Weighted cluster bounds for the extended Hubbard model of poly(1,3-cyclobutadienylene p-phenylene)

An infinite chain of C10H6 units is modelled by one π orbital on each of the sites A, B, C, D, E, F, G, L, M, O (carbon). Each cell's bonds, with the far end's cell offset in brackets, are of four types:
  α: A–B, A–D, B–C, C–D, with t = 2.4
  β: E–F, E–O, G–L, L–M, with t = 2.4
  γ: F–G, M–O, with t = 2.4
  δ: C–E, L–A(1), with t = 2.2
Coordination numbers are 3 for A, C, E and L, and 2 for B, D, F, G, M and O.

  H = Σ_bonds [−t T_ij + V q_i q_j] + Σ_sites (U/2) q_i²,

with T_ij = Σ_σ (c†_iσ c_jσ + h.c.) and q_i = n_i − 1. Here V = 3 and U = 10. Energies are in eV. There are n = 11/10 electrons per site, or 11 per cell (the neutral chain has 10 per cell, so it is doped), and e is the ground-state energy per site. How well do clusters of 2 to 8 sites bound e from below?

Bounds are rounded outwards (lower ones down, upper ones up), and levels are rounded down unless marked “about”. Unless stated otherwise, gaps and percentages come from the printed numbers.

Single bonds. Sharing each site's terms equally among its bonds writes H − μ Σ q_i, with μ = 8, as a sum of two-site operators h.
  α, 4 per cell (1 = A, 2 = B): h = −2.4 T_12 + 3 q_1 q_2 + (5/3) q_1² + 2.5 q_2² − (8/3) q_1 − 4 q_2. With N = 0 to 4 electrons the lowest levels are 83/6, 2.7834, −4.3952, −1.25 − 0.05√2329 ≥ −3.6630 and 0.5.
  β, 4 per cell (1 = E, 2 = F): the same h as α.
  γ, 2 per cell (1 = F, 2 = G): h = −2.4 T_12 + 3 q_1 q_2 + 2.5(q_1² + q_2²) − 4(q_1 + q_2). The levels are 16, 4.1, 1 − 0.2√601 ≥ −3.9031, −3.9 and 0.
  δ, 2 per cell (1 = C, 2 = E): h = −2.2 T_12 + 3 q_1 q_2 + (5/3)(q_1² + q_2²) − (8/3)(q_1 + q_2). The levels are 35/3, 32/15, −4.2365, −3.2 and 1.
A cell has ⟨Σ q_i⟩ = 1, so e ≥ [4 × (−4.3952) + 4 × (−4.3952) + 2 × (−3.9031) + 2 × (−4.2365) + 8]/10 ≥ −4.3441.

Upper bounds come from trial states. Uncorrelated sites, filled at random so as to minimize just the on-site terms, have energy 0.536. A Hartree–Fock state (local spins up to 0.36, a net spin of 0.05 per site, densities that differ by up to 0.13 on equivalent sites) gives e ≤ −1.2847. Matrix-product states of bond dimension 16, 40 and 100 give e ≤ −1.4923, −1.5343 and −1.5412. A gap is the distance from a lower bound to −1.5412, relative to the energy 0.536 + 1.5412 = 2.0772 gained over the uncorrelated sites.

Anderson's clusters. Averaging a ground state over the lattice's symmetries keeps its energy and gives equivalent terms equal means. The equivalent sites are A ~ C, B ~ D, E ~ L and F ~ G ~ M ~ O. So if a cluster operator h has the same total coefficient, for each type of term, as one cell of H − μ Σ q_i, then 10e − μ = ⟨h⟩, which is at least the lowest level λ of h over all sectors of particle number and Sᶻ. Each bound has its own best μ, and a cluster's means refer to a mixture of the lowest states of h with the right density. Several clusters (I, II, …) may share h, and then their λ add. In equal sharing, each of them counts once for every symmetric copy that it has per cell. The table gives the lower bound on e when each total is shared equally, and when the shares are optimized. Sites are named by position, so B1 is site B of cell 1.
row | sites | shape | bonds | largest sector | equal weights | optimized | gap | seconds
(a) | E0 F0 G0; B0 C0 E0; A0 B0 D0 | path; path; path | 1β 1γ; 1α 1δ; 2α | 9 | −3.1066 | −2.8067 | 61% | 0.4
(b) | E0 F0 G0; B0 C0 E0; A0 B0 C0 | path; path; path | 1β 1γ; 1α 1δ; 2α | 9 | −3.1452 | −2.7686 | 59% | 0.5
(c) | C0 E0 F0 G0; A0 B0 C0 D0; E0 F0 G0 O0 | path; 4-ring; path | 1β 1γ 1δ; 4α; 2β 1γ | 36 | −2.5139 | −2.1384 | 29% | 0.9
(d) | C0 E0 F0 G0; A0 B0 C0 D0; B0 C0 D0 E0 | path; 4-ring; star | 1β 1γ 1δ; 4α; 2α 1δ | 36 | −2.5676 | −2.1481 | 29% | 0.9
(e) | B0 C0 E0 F0 G0; A0 B0 C0 D0 E0; E0 F0 G0 M0 O0 | path; 4-ring, one dangling site; path | 1α 1β 1γ 1δ; 4α 1δ; 2β 2γ | 100 | −2.4903 | −2.0129 | 23% | 2
(f) | B0 C0 E0 F0 G0; A0 B0 C0 D0 E0; C0 E0 F0 G0 O0 | path; 4-ring, one dangling site; tree | 1α 1β 1γ 1δ; 4α 1δ; 2β 1γ 1δ | 100 | −2.4735 | −1.8618 | 15% | 4
(g) | B0 C0 E0 F0 G0 O0; A0 B0 C0 D0 E0 F0 | tree; 4-ring, two dangling sites | 1α 2β 1γ 1δ; 4α 1β 1δ | 400 | −2.2390 | −1.8489 | 15% | 3
(h) | B0 C0 E0 F0 G0 O0; L0 A1 B1 C1 D1 E1 | tree; 4-ring, two dangling sites | 1α 2β 1γ 1δ; 4α 2δ | 400 | −2.4424 | −1.8267 | 14% | 3
(i) | A0 B0 C0 D0 E0 F0 G0; C0 E0 F0 G0 L0 M0 O0 | 4-ring, three dangling sites; 6-ring, one dangling site | 4α 1β 1γ 1δ; 4β 2γ 1δ | 1225 | −1.8950 | −1.7218 | 8.7% | 6
(j) | A0 B0 C0 D0 E0 F0 G0 O0 | 4-ring, four dangling sites | 4α 2β 1γ 1δ | 4900 | −1.9212 | −1.7550 | 10% | 14
With equal weights (j) loses to some smaller cluster. Optimized, (f) with 5 sites beats every equal-weight row.

Number the sites as listed, from 1. Row (a) has bonds β 12, γ 23 in I, α 12, δ 23 in II and α 12 13 in III. Its optimized weights, at μ = 3.12, round to
  h on I = −9.6 T_12 − 4.8 T_23 + 6.98 q_1² + 19.85 q_2² + 0.15 q_3² + 12 q_1 q_2 + 6 q_2 q_3 − 5.23 q_1 − 12.04 q_2 − 0.44 q_3.
  h on II = −4.74 T_12 − 4.4 T_23 + 7.2 q_2² + 3.86 q_1² + 3.02 q_3² + 5.88 q_1 q_2 + 6 q_2 q_3 − 3.69 q_2 − 2.8 q_1 − 1.01 q_3.
  h on III = −4.86(T_12 + T_13)/2 + 2.8 q_1² + 6.14(q_2² + q_3²)/2 + 6.12(q_1 q_2 + q_1 q_3)/2 − 2.55 q_1 − 3.44(q_2 + q_3)/2.
With 0, 1, 2, … electrons the lowest levels are about 62.69, 9.17, −15.721, −15.725, −15.732, −4.53, 27.27 on I; 33.46, 7.75, −7.45, −10.287, −10.288, −0.55, 18.46 on II; 21.05, 7.51, −1.92, −5.171, −5.174, 0.11, 9.07 on III. The proved minima give e ≥ [−15.7323 − 10.2876 − 5.1737 + 3.12]/10 ≥ −2.8074. A separate certificate, not shown, has less rounded coefficients, and its own minima over all particle numbers give −2.8067.

Row (b) has bonds β 12, γ 23 in I, α 12, δ 23 in II and α 12 23 in III. Its optimized weights, at μ = 2.82, round to
  h on I = −9.6 T_12 − 4.8 T_23 + 7.18 q_1² + 19.83 q_2² + 0.17 q_3² + 12 q_1 q_2 + 6 q_2 q_3 − 4.79 q_1 − 10.9 q_2 − 0.38 q_3.
  h on II = −4.58 T_12 − 4.4 T_23 + 8.56 q_2² + 1.84 q_1² + 2.82 q_3² + 4.6 q_1 q_2 + 6 q_2 q_3 − 4.23 q_2 − 1.91 q_1 − 0.85 q_3.
  h on III = −5.02(T_12 + T_23)/2 + 1.44(q_1² + q_3²)/2 + 8.16 q_2² + 7.4(q_1 q_2 + q_2 q_3)/2 − 1.41(q_1 + q_3)/2 − 3.73 q_2.
The levels are about 61.25, 8.78, −15.491, −15.486, −15.486, −3.68, 29.11 on I; 30.81, 5.02, −8.30, −9.937, −9.936, −1.49, 16.83 on II; 22.14, 2.01, −5.081, −5.082, −5.084, −1.30, 11.86 on III. The proved minima give e ≥ [−15.4908 − 9.9374 − 5.0838 + 2.82]/10 = −2.7692. A separate certificate with less rounded coefficients gives −2.7686.

Row (h) has bonds α 12, β 34 36, γ 45, δ 23 in I and α 23 25 34 45, δ 12 46 in II. In its certificate, at μ = 3.17, h is the sum over rows of the coefficient times the average of the operators.
operators | equal share | mean at equal shares (uncertified) | optimized coefficient, rounded
T_ij on α bonds, total −9.6:
  I: T_12 | 2/3 | 1.84 | −0.19
  II: T_23, T_25, T_34, T_45 | 1/3 | 0.88 | −9.41
T_ij on β bonds, total −9.6:
  I: T_34 | 1/2 | 0.86 | −6.81
  I: T_36 | 1/2 | 1.44 | −2.79
T_ij on δ bonds, total −4.4:
  I: T_23 | 4/5 | 0.47 | −2.94
  II: T_12, T_46 | 1/5 | 1.16 | −1.46
q_i² on A and C, total 10:
  I: q_2² | 4/5 | 0.38 | 2.33
  II: q_2², q_4² | 1/5 | 0.54 | 7.67
q_i² on B and D, total 10:
  I: q_1² | 4/5 | 0.37 | 0.58
  II: q_3², q_5² | 1/5 | 0.71 | 9.42
q_i² on E and L, total 10:
  I: q_3² | 4/5 | 0.41 | 9.39
  II: q_1², q_6² | 1/5 | 0.71 | 0.61
q_i² on F, G, M and O, total 20:
  I: q_4² | 1/3 | 0.40 | 13.99
  I: q_5² | 1/3 | 0.36 | 3.97
  I: q_6² | 1/3 | 0.32 | 2.04
q_i q_j on α bonds, total 12:
  I: q_1 q_2 | 2/3 | −0.34 | 1.21
  II: q_2 q_3, q_2 q_5, q_3 q_4, q_4 q_5 | 1/3 | −0.38 | 10.79
q_i q_j on β bonds, total 12:
  I: q_3 q_4 | 1/2 | −0.14 | 7.42
  I: q_3 q_6 | 1/2 | −0.21 | 4.58
q_i q_j on δ bonds, total 6:
  I: q_2 q_3 | 4/5 | −0.07 | 3.97
  II: q_1 q_2, q_4 q_6 | 1/5 | −0.44 | 2.03
q_i on A and C, total −6.34:
  I: q_2 | 4/5 | −0.01 | −1.52
  II: q_2, q_4 | 1/5 | −0.39 | −4.82
q_i on B and D, total −6.34:
  I: q_1 | 4/5 | 0.06 | −0.3
  II: q_3, q_5 | 1/5 | 0.68 | −6.04
q_i on E and L, total −6.34:
  I: q_3 | 4/5 | 0.13 | −5.79
  II: q_1, q_6 | 1/5 | 0.70 | −0.55
q_i on F, G, M and O, total −12.68:
  I: q_4 | 1/3 | 0.02 | −7.74
  I: q_5 | 1/3 | 0.14 | −3.75
  I: q_6 | 1/3 | 0.09 | −1.19
The terms that leave no choice add −4.8 T_45 + 6 q_4 q_5 on I.
The levels are about 75.77, 34.80, 6.97, −3.39, −10.78, −13.42, −14.460, −14.463, −13.79, −11.69, −7.97, 7.83, 35.19 on I; 41.93, 24.31, 9.34, 1.14, −5.08, −6.59, −6.976, −6.975, −6.974, −6.14, −2.68, 6.90, 19.11 on II. The proved minima give e ≥ [−14.4629 − 6.9756 + 3.17]/10 ≥ −1.8269. A separate certificate with less rounded coefficients gives −1.8267. Equal weights let ⟨T_12⟩ in I exceed ⟨T_23⟩ in II by 0.96, and the optimum brings both to about 0.89.

Reweighting (h) gains 0.6157, or 68% of its gap at equal weights. By the unrounded bounds of separate runs, reweighting only T_ij gives 59% of that gain, only q_i gives 9%, only q_i² gives 6% and only q_i q_j gives 6%. Reweighting all but T_ij gives 39%, all but q_i gives 81%, all but q_i² gives 69% and all but q_i q_j gives 94%.

The gap 0.2855 of (h) splits among the terms of H by the difference of their uncertified means:
term | coefficient per site | mean in the bound | in the best trial state | part of the gap
T_ij on α bonds | −0.96 | 0.8891 | 0.8635 | 0.025
T_ij on β bonds | −0.96 | 1.0784 | 1.0194 | 0.057
T_ij on γ bonds | −0.48 | 1.4669 | 1.2465 | 0.106
T_ij on δ bonds | −0.44 | 0.9994 | 0.8462 | 0.067
q_i² on A and C | 1 | 0.3646 | 0.4079 | 0.043
q_i² on B and D | 1 | 0.2399 | 0.2251 | −0.015
q_i² on E and L | 1 | 0.4023 | 0.3659 | −0.036
q_i² on F, G, M and O | 2 | 0.3393 | 0.3210 | −0.037
q_i q_j on α bonds | 1.2 | −0.0949 | −0.0877 | 0.009
q_i q_j on β bonds | 1.2 | −0.1427 | −0.1247 | 0.022
q_i q_j on γ bonds | 0.6 | −0.2045 | −0.1516 | 0.032
q_i q_j on δ bonds | 0.6 | −0.1193 | −0.0969 | 0.013

Result: −1.7218 ≤ e ≤ −1.5412 eV, a gap of 8.7%. The lower bound comes from row (i), by a separate certificate that is not shown. The best mean-field energy found, −1.2847, is too high by 0.2565 to 0.4371.